An electron around a charged core in a ring with a magnetic field and Robin walls: local-energy bounds

In effective atomic units, H = ½(−i∇ + A)² − 1/r acts in the 2D continuum region 0.5 < r < 2, with ∂ψ/∂r = −½ψ at r = 0.5 and ∂ψ/∂r = 0 at r = 2. The vector potential A_φ = r describes a uniform field B = 2. States go as e^(imφ). Bound E, the lowest level with m = −1, from both sides. Levels are counted within that sector.

Bounds, including intermediate ones, are rounded outwards (lower ones down, upper ones up). Gaps and shortfalls come from the printed numbers.

Here ½(m/r + A_φ)² = 0.5/r² − 1 + ½r². Since −1/r − 1 + ½r² ≥ −2.875, and the lowest level without it is at least 0.2912, E ≥ −2.584.

Put r = 0.5 + 1.5x and write the radial function as f(x). On 0 < x < 1,
  Hf = [−(16 + 96x + 144x²)f″ − (48 + 144x)f′ − (63 + 756x + 162x² − 972x³ − 729x⁴)f]/(72 + 432x + 648x²).
The boundary conditions are f′(0) = −(3/4)f(0) and f′(1) = 0. If f > 0 inside, E lies between the extremes of the local energy e = Hf/f (Barta).

For f = a₀ + a₁x + a₂x² that means 3a₀ + 4a₁ = 0 and a₁ + 2a₂ = 0, so f = 8 − 6x + 3x². Then e = (−104 − 1890x + 441x² + 2160x³ − 162x⁴ − 486x⁵ + 729x⁶)/(192 + 1008x + 936x² − 864x³ + 648x⁴), which is least near x = 0.22 and greatest at x = 1, so −1.06 ≤ E ≤ 43/120.

Degree 3 allows:
  f = 8 − 6x − 3x² + 4x³,
  f′ = −6 − 6x + 12x²,
  f″ = −6 + 24x,
  e = (−40 − 1442x + 759x² + 1860x³ − 846x⁴ − 2646x⁵ + 567x⁶ + 972x⁷)/(192 + 1008x + 792x² − 1632x³ − 72x⁴ + 864x⁵).
Expand both polynomials in x^j(1 − x)^(7 − j):
j | numerator | denominator | ratio
0 | −40 | 192 | −0.208
1 | −1722 | 2352 | −0.732
2 | −8733 | 10872 | −0.803
3 | −17375 | 24168 | −0.719
4 | −16056 | 28200 | −0.569
5 | −8904 | 17928 | −0.497
6 | −4960 | 6336 | −0.783
7 | −816 | 1152 | −0.708
The denominators are positive, so f has no other zero and e is a weighted mean of the ratios. Rows 2 and 0, rounded outwards, prove −0.804 ≤ E ≤ −0.208.

Degree 8 does better:
  f = 20 − 15x + 10x² − 75x³ + 192x⁴ − 246x⁵ + 187x⁶ − 80x⁷ + 15x⁸,
  f′ = −15 + 20x − 225x² + 768x³ − 1230x⁴ + 1122x⁵ − 560x⁶ + 120x⁷,
  f″ = 20 − 450x + 2304x² − 4920x³ + 5610x⁴ − 3360x⁵ + 840x⁶,
  e = (−860 − 7695x + 18846x² − 63093x³ + 42216x⁴ + 228225x⁵ − 555927x⁶ + 513549x⁷ − 208143x⁸ + 4050x⁹ + 56133x¹⁰ − 43740x¹¹ + 10935x¹²)/(1440 + 7560x + 7200x² − 10800x³ − 12096x⁴ + 16632x⁵ + 31608x⁶ − 84384x⁷ + 87696x⁸ − 45360x⁹ + 9720x¹⁰).
Expand both polynomials in x^j(1 − x)^(12 − j):
j | numerator | denominator | ratio
0 | −860 | 1440 | −0.597
1 | −18015 | 24840 | −0.725
2 | −122559 | 185400 | −0.661
3 | −487058 | 793800 | −0.614
4 | −1372926 | 2174904 | −0.631
5 | −2664345 | 4030344 | −0.661
6 | −3468186 | 5237424 | −0.662
7 | −3101928 | 4863960 | −0.638
8 | −1993416 | 3234096 | −0.616
9 | −956768 | 1519488 | −0.630
10 | −312480 | 486720 | −0.642
11 | −58752 | 96768 | −0.607
12 | −5504 | 9216 | −0.597
Rows 1 and 0, rounded outwards, prove −0.726 ≤ E ≤ −0.597. Subdivision sharpens that to −0.665 ≤ E ≤ −0.597, with e least near x = 0.09.

The next level in the sector is Δ ≈ 2.40 higher. Polynomials fitted to flatten e about a numerical solution's energy, checked exactly, give:
degree | lower | upper | gap/Δ | seconds
4 | −0.78 | −0.35 | 0.18 | 0.007
6 | −0.70 | −0.57 | 0.054 | 0.01
8 | −0.650 | −0.628 | 0.0092 | 0.01
10 | −0.6414 | −0.6376 | 0.0016 | 0.02
13 | −0.63965 | −0.63942 | 9.6e-5 | 0.03
16 | −0.639544 | −0.639531 | 5.4e-6 | 0.04
20 | −0.63953760 | −0.63953736 | 1.0e-7 | 0.05

At E ≈ −0.6395 the eigenfunction's series begins 1 − 0.75x + 0.595x² − 5.53x³ + 22.1x⁴ − 68.5x⁵, and f/20 begins 1 − 0.75x + 0.5x² − 3.75x³ + 9.6x⁴ − 12.3x⁵. The printed f of degree 8 has ⟨r⟩ ≈ 1.160, against 1.155 for the eigenfunction (both uncertified). Its bounds are 0.028 Δ apart, while its mean energy is only 2.8e-5 Δ above E (from unrounded values). The comparison bound falls short of the best upper bound by 0.81 Δ (potential's minimum).

The sector's lowest level of H + g/r is concave in g, with slope ⟨1/r⟩. Local-energy bounds put it above −0.5406 at g = 0.1, above −0.7396 at g = −0.1 and below −0.6395 at g = 0. The two chords give 0.989 ≤ ⟨1/r⟩ ≤ 1.001.